Ground-state bootstrap of a Kerr oscillator with one-, two- and four-photon driving

A bosonic mode a has, with no cut-off on the number of quanta,
  H = 0.25a†³a³ − a†²a² − 0.5(a† + a) + 3(a†² + a²) − 0.1(a†⁴ + a⁴).
Bound its lowest eigenvalue E₀ on both sides.

Bounds, including derived ones, are rounded outwards (lower ones down, upper ones up). Widths and growth factors come from the printed numbers, and keep two significant digits.

Means are taken in a ground state, averaged over complex conjugation, so they are real. The equation of motion is
  [a, H] = 0.75a†²a³ − 0.4a†³ − 2a†a² + 6a† − 0.5
For y(m, n) = ⟨a†ᵐaⁿ⟩, stationarity is the recursion
  0.75(m − n) y(m + 2, n + 2) + 0.4n y(m + 3, n − 1) + 0.25(m − n)(3m + 3n − 11) y(m + 1, n + 1) − 0.4m y(m − 1, n + 3) + 0.6n(n − 1) y(m + 2, n − 2) − 6n y(m + 1, n − 1) + 0.25(m − n)(m² + mn + n² − 7m − 7n + 6) y(m, n) + 6m y(m − 1, n + 1) − 0.6m(m − 1) y(m − 2, n + 2) + 0.5n y(m, n − 1) − 0.5m y(m − 1, n) + 0.4n(n − 2)(n − 1) y(m + 1, n − 3) − 3n(n − 1) y(m, n − 2) + 3m(m − 1) y(m − 2, n) − 0.4m(m − 2)(m − 1) y(m − 3, n + 1) + 0.1n(n − 3)(n − 2)(n − 1) y(m, n − 4) − 0.1m(m − 3)(m − 2)(m − 1) y(m − 4, n) = 0
Some of its first cases, as ⟨[O, H]⟩ = 0, are
  O = a: 0.75⟨a†²a³⟩ − 0.4⟨a³⟩ − 2⟨a†a²⟩ + 6⟨a⟩ − 0.5 = 0
  O = a²: 1.5⟨a†²a⁴⟩ − 3.3⟨a†a³⟩ − 3.2⟨a²⟩ + 12⟨a†a⟩ − ⟨a⟩ + 6 = 0
  O = a†a²: 0.75⟨a†³a⁴⟩ + 0.4⟨a⁵⟩ − 0.8⟨a†a⁴⟩ − 0.5⟨a†²a³⟩ − 7.2⟨a³⟩ + 10⟨a†a²⟩ + 0.5⟨a²⟩ − ⟨a†a⟩ + 6⟨a⟩ = 0
  O = a³: 2.25⟨a†²a⁵⟩ − 1.5⟨a†a⁴⟩ − 1.2⟨a†²a³⟩ − 4.5⟨a³⟩ + 14.4⟨a†a²⟩ − 1.5⟨a²⟩ + 15.6⟨a⟩ = 0
No operator lowers the ground energy, so ⟨O†[H, O]⟩ ≥ 0:
  O = a: −0.75⟨a†³a³⟩ + 0.4⟨a⁴⟩ + 2⟨a†²a²⟩ − 6⟨a²⟩ + 0.5⟨a⟩ ≥ 0
  O = a†: 0.75⟨a†³a³⟩ − 0.4⟨a⁴⟩ + 0.25⟨a†²a²⟩ + 6⟨a²⟩ − 4⟨a†a⟩ − 0.5⟨a⟩ ≥ 0
  O = a†a: 1.6⟨a⁴⟩ − 12⟨a²⟩ + 0.5⟨a⟩ ≥ 0
  O = a²: −1.5⟨a†⁴a⁴⟩ + 0.8⟨a†a⁵⟩ + 2.5⟨a†³a³⟩ + 1.2⟨a⁴⟩ − 12⟨a†a³⟩ + 2⟨a†²a²⟩ + ⟨a†a²⟩ − 6⟨a²⟩ ≥ 0
  O = a†²: 1.5⟨a†⁴a⁴⟩ − 0.8⟨a†a⁵⟩ + 9.5⟨a†³a³⟩ − 2.8⟨a⁴⟩ + 12⟨a†a³⟩ + ⟨a†²a²⟩ − ⟨a†a²⟩ + 30⟨a²⟩ − 23⟨a†a⟩ − 2⟨a⟩ − 4 ≥ 0

For a short certificate, H equals −31.5 + v†Gv, where the positive pivots of G's Gaussian elimination show that it is a sum of squares:
  v = (a†a², a†²a, a², a†a, a†², a, a†, 1), G = [0.17292, 0, 0.00424, −0.00836, −0.00169, −0.4677, 0.4329, 0.0318; 0, 0.07708, 0.00169, 0.0023, 0.00182, −0.2461, −0.6462, 0.0211; 0.00424, 0.00169, 0.23648, −0.3287, −0.1, −0.0345, −0.0028, 2.414; −0.00836, 0.0023, −0.3287, 0.4664, 0.1419, 0.03968, −0.0416, −3.389; −0.00169, 0.00182, −0.1, 0.1419, 0.04368, 0.00618, −0.02, −1.029; −0.4677, −0.2461, −0.0345, 0.03968, 0.00618, 2.05952, 0.8983, −0.333; 0.4329, −0.6462, −0.0028, −0.0416, −0.02, 0.8983, 6.508, −0.08904; 0.0318, 0.0211, 2.414, −3.389, −1.029, −0.333, −0.08904, 24.90464], pivots ≈ 0.17, 0.077, 0.24, 0.0092, 4.9×10⁻⁴, 0.0075, 0.0019, 0.13
So E₀ ≥ −31.5.

By themselves, squares O†O with O above degree 3 add nothing, since their leading terms can't cancel. They count in the rows that impose both ⟨O†O⟩ ≥ 0 and ⟨O†[H, O]⟩ ≥ 0. The table has the least and greatest ⟨H⟩ that the constraints allow, for all O up to a degree, from exactly checked semidefinite duals. The width between them is relative to 1.71, the best upper bound's gain over the best coherent state, whose energy is about −28.819.

constraints | free moments | lower | upper | width | seconds
squares only | 15 | −30.612 | none | — | 0.01
both, degree 3 | 19 | −30.612 | −17.68 | 7.6 | 0.04
both, degree 4 | 24 | −30.5355 | −30.24 | 0.17 | 0.07
both, degree 5 | 29 | −30.52693 | −30.514 | 0.0076 | 0.1
both, degree 6 | 34 | −30.52631986 | −30.52533 | 5.8×10⁻⁴ | 0.4
both, degree 7 | 39 | −30.52631986 | −30.52590 | 2.5×10⁻⁴ | 0.7
both, degree 8 | 44 | −30.52631986 | −30.52602 | 1.8×10⁻⁴ | 1
both, degree 9 | 49 | −30.52631986 | −30.52631985 | 5.8×10⁻⁹ | 4

A trial state with 70 oscillator states gives E₀ ≤ −30.52631985. With constraints left out at degree 5, each bound's distance from the opposite end of the best interval, [−30.52631986, −30.52631985], grows by the factor in brackets:

restriction | lower | upper
O above degree 3 only annihilates | −30.547 (×34) | −27.84 (×220)
O above degree 3 has at most one creation operator | −30.539 (×21) | −30.15 (×31)
⟨O†[H, O]⟩ ≥ 0 only to degree 4, stationarity kept | −30.5274 (×1.8) | −30.495 (×2.5)
⟨O†O⟩ only to degree 4 | −30.5303 (×6.5) | −30.494 (×2.6)

With ⟨H⟩ at most the trial state's energy, the constraints bound other means, beside uncertified values.

mean of | certified at degree 5 | an optimum with squares only
a†a | [5.3080, 5.3092] | 5.31
a†²a² | [25.9720, 25.9797] | 25.99
a† + a | [0.06248, 0.06329] | 0.063
a†² + a² | [−9.9155, −9.9141] | −9.92

The best coherent state, rounded to a = 2.2i, gives E₀ ≤ −28.805. On the Fock states |1⟩, |3⟩, |5⟩, |7⟩, |9⟩,
  H = [0, 3√6, −0.2√30, 0, 0; 3√6, −4.5, 6√5, −0.2√210, 0; −0.2√30, 6√5, −5, 3√42, −1.2√21; 0, −0.2√210, 3√42, 10.5, 18√2; 0, 0, −1.2√21, 18√2, 54],
and the vector (0.2, −0.67, 1, −0.71, 0.28) gives E₀ ≤ −29.66. The ratio ⟨a†²a²⟩/⟨a†a⟩² is in [0.9213, 0.9221], so the number distribution is narrower than Poisson's.